Certifying the spin gap of a C₁₂H₁₂ non-Kekulé diradical with one pentagon in the Hubbard model

The molecule is C₁₂H₁₂, with the SMILES [CH2]C=C1C=CC(C=C)=C1C([CH2])=C. Its 12 carbons, numbered in that order, have one π orbital each, and the 12 bonds are 1–2–…–8, 9–10–11, 3–9, 6–9 and 10–12. The Hamiltonian is H = −t Σ hᵢⱼ + U Σ nᵢ↑nᵢ↓, where hᵢⱼ = Σσ (c†ᵢσ cⱼσ + h.c.) hops along a bond. Here t = 1 and U = 3, so energies are in units of t.

For 12 π electrons in this finite lattice model, E(S) is the lowest energy with total spin S. Which spin lies lowest, and by how much?

Bounds are rounded outwards (lower ones down, upper ones up). Gaps and ratios come from the rounded numbers.

The Hückel levels are −2.3837, −1.5777, −1.5321, −1, −0.4518, −0.3473, 0, 0.7223, 1, 1.4633, 1.8794 and 2.2275, so 12 free electrons close a shell below a gap of 0.3473. Atom by atom, the frontier orbitals are (0.46, 0.16, −0.41, −0.30, 0.30, 0.41, −0.16, −0.46, 0, 0, 0, 0) at −0.3473 and (0, 0, 0, 0, 0, 0, 0, 0, 0, 0, 0.71, −0.71) at 0. The odd ring on atoms 3, 4, 5, 6 and 9 puts the graph outside Lieb's theorem. The table has the first four of the seven possible spins.

S | multiplets | free electrons | E(S) ≤ (Lanczos vector)
0 | 226,512 | −14.59 | −7.8017
1 | 382,239 | −14.24 | −7.7595
2 | 196,625 | −13.06 | −7.1693
3 | 44,044 | −11.06 | −6.1458

The trial states suggest Δ = E(1) − E(0) ≈ 0.0422, but a positive lower bound on Δ needs a lower bound on E(1) above −7.8017. We minimize ⟨H⟩ over moments for which ⟨A†B⟩ is a positive semidefinite matrix, and verify the dual solution in interval arithmetic. The sector enters as ⟨A†Z⟩ = 0 for Z = Σnᵢ − 12 and the total Sᶻ − S and S⁺, which annihilate a multiplet's top state. Moments are averaged over the four permutations of the atoms that preserve H. Rung 0 draws A and B from 1, cᵢσ, nᵢ, nᵢ↑nᵢ↓, cᵢ↑cᵢ↓ and the spins Sᵢ, and each later rung adds a family, all together with adjoints, spin-rotated images and i ↔ j.

rung | added | moments | seconds | E(0) ≥ | E(1) ≥ | Δ ≥ | Δ ≤
0 | – | 233 and 422 | 0.3 | −14.1908 | −14.1722 | −6.3705 | 6.4313
1 | nᵢ↓cᵢ↑ on the 12 atoms | 324 and 604 | 0.5 | −8.9498 | −8.6763 | −0.8746 | 1.1903
2 | Sᶻᵢcⱼ↑ + S⁻ᵢcⱼ↓ on the 12 bonds | 642 and 1263 | 2.1 | −8.3267 | −8.1958 | −0.3941 | 0.5672
3 | Sᶻᵢcₖ↑ + S⁻ᵢcₖ↓ on the 16 pairs i, k two bonds apart | 1326 and 2785 | 16 | −8.1014 | −8.0488 | −0.2471 | 0.3419
4 | c†ᵢσ cⱼσ′ and cᵢσ cⱼσ′ on the 12 bonds | 1636 and 3598 | 28 | −8.0979 | −8.0448 | −0.2431 | 0.3384

No rung proves Δ > 0: the last leaves 0.2853 between the bounds on E(1), which is 6.8 times the expected gap. The differences of each rung's two lower bounds, 0.2735, 0.1309, 0.0526 and 0.0531 from rung 1 on, are only estimates. At rung 2, a rotation-invariant mixture with only ⟨S²⟩ ≥ 2 has 642 moments and gives E(1) ≥ −8.3431, a loss of 0.1473. Keeping Sᶻ = 1 but dropping the condition on S⁺ gives −8.2128, a loss of 0.0170.

Some uncertified moments at rung 4, beside the symmetry-averaged trial states', are:

moment | S = 0, optimum | S = 0, trial | S = 1, optimum | S = 1, trial
⟨Sᶻ₁⟩ | 0.000 | 0.000 | 0.092 | 0.161
⟨Sᶻ₂⟩ | 0.000 | 0.000 | −0.012 | −0.058
⟨Sᶻ₃⟩ | 0.000 | 0.000 | 0.051 | 0.142
⟨Sᶻ₄⟩ | 0.000 | 0.000 | 0.058 | 0.027
⟨Sᶻ₉⟩ | 0.000 | 0.000 | 0.082 | −0.042
⟨Sᶻ₁₀⟩ | 0.000 | 0.000 | −0.078 | −0.072
⟨Sᶻ₁₁⟩ | 0.000 | 0.000 | 0.309 | 0.285
⟨h₁₂⟩ | 1.371 | 1.359 | 1.355 | 1.355
⟨h₂₃⟩ | 0.902 | 0.912 | 0.908 | 0.914
⟨h₃₄⟩ | 0.919 | 0.665 | 0.935 | 0.667
⟨h₃₉⟩ | 0.920 | 0.999 | 0.902 | 1.011
⟨h₄₅⟩ | 1.171 | 1.438 | 1.149 | 1.438
⟨h₉,₁₀⟩ | 0.844 | 0.736 | 0.844 | 0.676
⟨h₁₀,₁₁⟩ | 1.055 | 1.093 | 1.047 | 1.105
electrons per orbital at −1.0000 | 1.819 | 1.805 | 1.815 | 1.805
electrons per orbital at −0.4518 | 1.459 | 1.706 | 1.406 | 1.717
electrons per orbital at −0.3473 | 1.296 | 1.019 | 1.301 | 1.017
electrons per orbital at 0.0000 | 0.989 | 1.000 | 0.994 | 1.000

For other values of U the first rungs give these lower bounds on Δ.

U | E(0) ≤ | E(1) ≤ | difference | rung 1 | rung 2
1 | −11.680 | −11.616 | 0.064 | −0.176 | −0.054
2 | −9.488 | −9.459 | 0.029 | −0.588 | −0.270
4 | −6.509 | −6.462 | 0.047 | −1.049 | −0.463
8 | −3.724 | −3.694 | 0.030 | −1.079 | −0.426
16 | −1.939 | −1.923 | 0.016 | −0.718 | −0.245